Four electrons on a sphere around a monopole

Four electrons move on a continuous sphere of radius R = 3 bohr, pierced evenly by one flux quantum (all Landau levels, no Zeeman term). In units of R and ħ²/mR², and with kinetic momenta π, H = Σ½πᵢ² + ΣV over six pairs, with V = 3/r along the chord r. E is the lowest level with S = 0, L = 0.

Bounds are rounded outwards (lower ones down, upper ones up); a tiny safety margin can shift even round values. Gaps come from the printed numbers.

Shells l = 1/2, 3/2, 5/2, 7/2, … have energies 0.25, 1.75, 4.25, 7.75, … This symmetry first occurs in the configuration (1/2)⁴, and has 1, 2, 1, 1, 1, 2, 2, … multiplets at kinetic energies 1, 4, 5.5, 6.5, 7, 8, 9, … So r ≤ 2 gives E ≥ 1 + 6 × 1.5 = 10.

In Legendre polynomials 1/r = ΣPₖ and r = 4/3 − (4/5)P₁ − (4/21)P₂ − … By exchange symmetry and angular momentum J, that state and the first of some other symmetries have these numbers of pairs.
pair | J | ⟨1/r⟩ = ⟨P₀⟩ + ⟨P₁⟩ + … | ⟨r⟩ | S = 0, L = 0 | S = 1, L = 1 | S = 0, L = 1 | S = 1, L = 2
(1/2)², antisymmetric | 0 | 1 − 1/3 = 2/3 | 8/5 | 3 | 3/2 | 3/2 | 3/2
(1/2)², symmetric | 1 | 1 + 1/9 = 10/9 | 56/45 | 3 | 3/2 | 3/2 | 3/2
(1/2)(3/2), antisymmetric | 1 | 1 + 0 − 1/5 = 4/5 | 48/35 | 0 | 5/4 | 3/2 | 3/4
(1/2)(3/2), antisymmetric | 2 | 1 − 4/15 − 1/25 = 52/75 | 272/175 | 0 | 5/4 | 0 | 7/4
(1/2)(3/2), symmetric | 1 | 1 − 2/9 + 1/5 = 44/45 | 464/315 | 0 | 1/2 | 1/4 | 0
(1/2)(3/2), symmetric | 2 | 1 + 2/5 + 1/25 = 36/25 | 176/175 | 0 | 0 | 5/4 | 1/2
For S = 0, L = 0, first order is 1 + 3 × (2.00000 + 3.33333), so E ≤ 17.001. Bazley's V ≥ Π(ΠV⁻¹Π)⁻¹Π, with Π projecting on this configuration, puts 1/⟨r⟩ for ⟨1/r⟩, giving 1 + 3 × (1.87500 + 2.41071) ≈ 13.857, but the untouched levels start at 4, so only that much is proved.

Projecting V + c on all products under a kinetic cut leaves the others above cut − 6c. For example 1/(V + 1.2) ≈ 0.281 − 0.123P₁ − 0.0496P₂ − 0.0262P₃ − … Against Rayleigh–Ritz there, relative to the Coulomb shift 14.0:
cut | multiplets | c | lower | upper | gap | time
8 | 6 | 0 | 8.000 | 15.319 | 52% | 50 ms
12 | 14 | 0 | 12.000 | 15.095 | 22% | 0.18 s
16.5 | 31 | 0.2 | 14.900 | 15.014 | 0.81% | 0.42 s
22.5 | 64 | 1.2 | 14.918 | 15.002 | 0.60% | 3.3 s
At the last cut c = 0 would give 14.910. Altogether 14.918 ≤ E ≤ 15.002. In the trial state's main configurations, the projected (and trial) state has weight 0.790 (0.759) in (1/2)⁴, 0.154 (0.169) in (1/2)²(3/2)², 0.028 (0.034) in (1/2)²(3/2)(5/2), 0.008 (0.009) in (1/2)(3/2)²(5/2) and 0.006 (0.009) in (1/2)(3/2)³, and its pairs average P₁ ≈ −0.207 (−0.210), P₂ ≈ −0.065 (−0.072) and P₃ ≈ 0.001 (−0.002).

The same method encloses those other symmetries' lowest levels.
symmetry | first in | first order | lowest level | against E
S = 1, L = 1 | (1/2)³(3/2) | 2.5 + 3 × (1.00000 + 1.66667 + 1.00000 + 0.86667 + 0.48889) ≈ 17.567 | [15.898, 15.988] | 0.896 to 1.070 above
S = 0, L = 1 | (1/2)³(3/2) | 2.5 + 3 × (1.00000 + 1.66667 + 1.20000 + 0.24444 + 1.80000) ≈ 20.233 | [17.51, 17.73] | 2.508 to 2.812 above
S = 1, L = 2 | (1/2)³(3/2) | 2.5 + 3 × (1.00000 + 1.66667 + 0.60000 + 1.21333 + 0.72000) ≈ 18.100 | [16.196, 16.294] | 1.194 to 1.376 above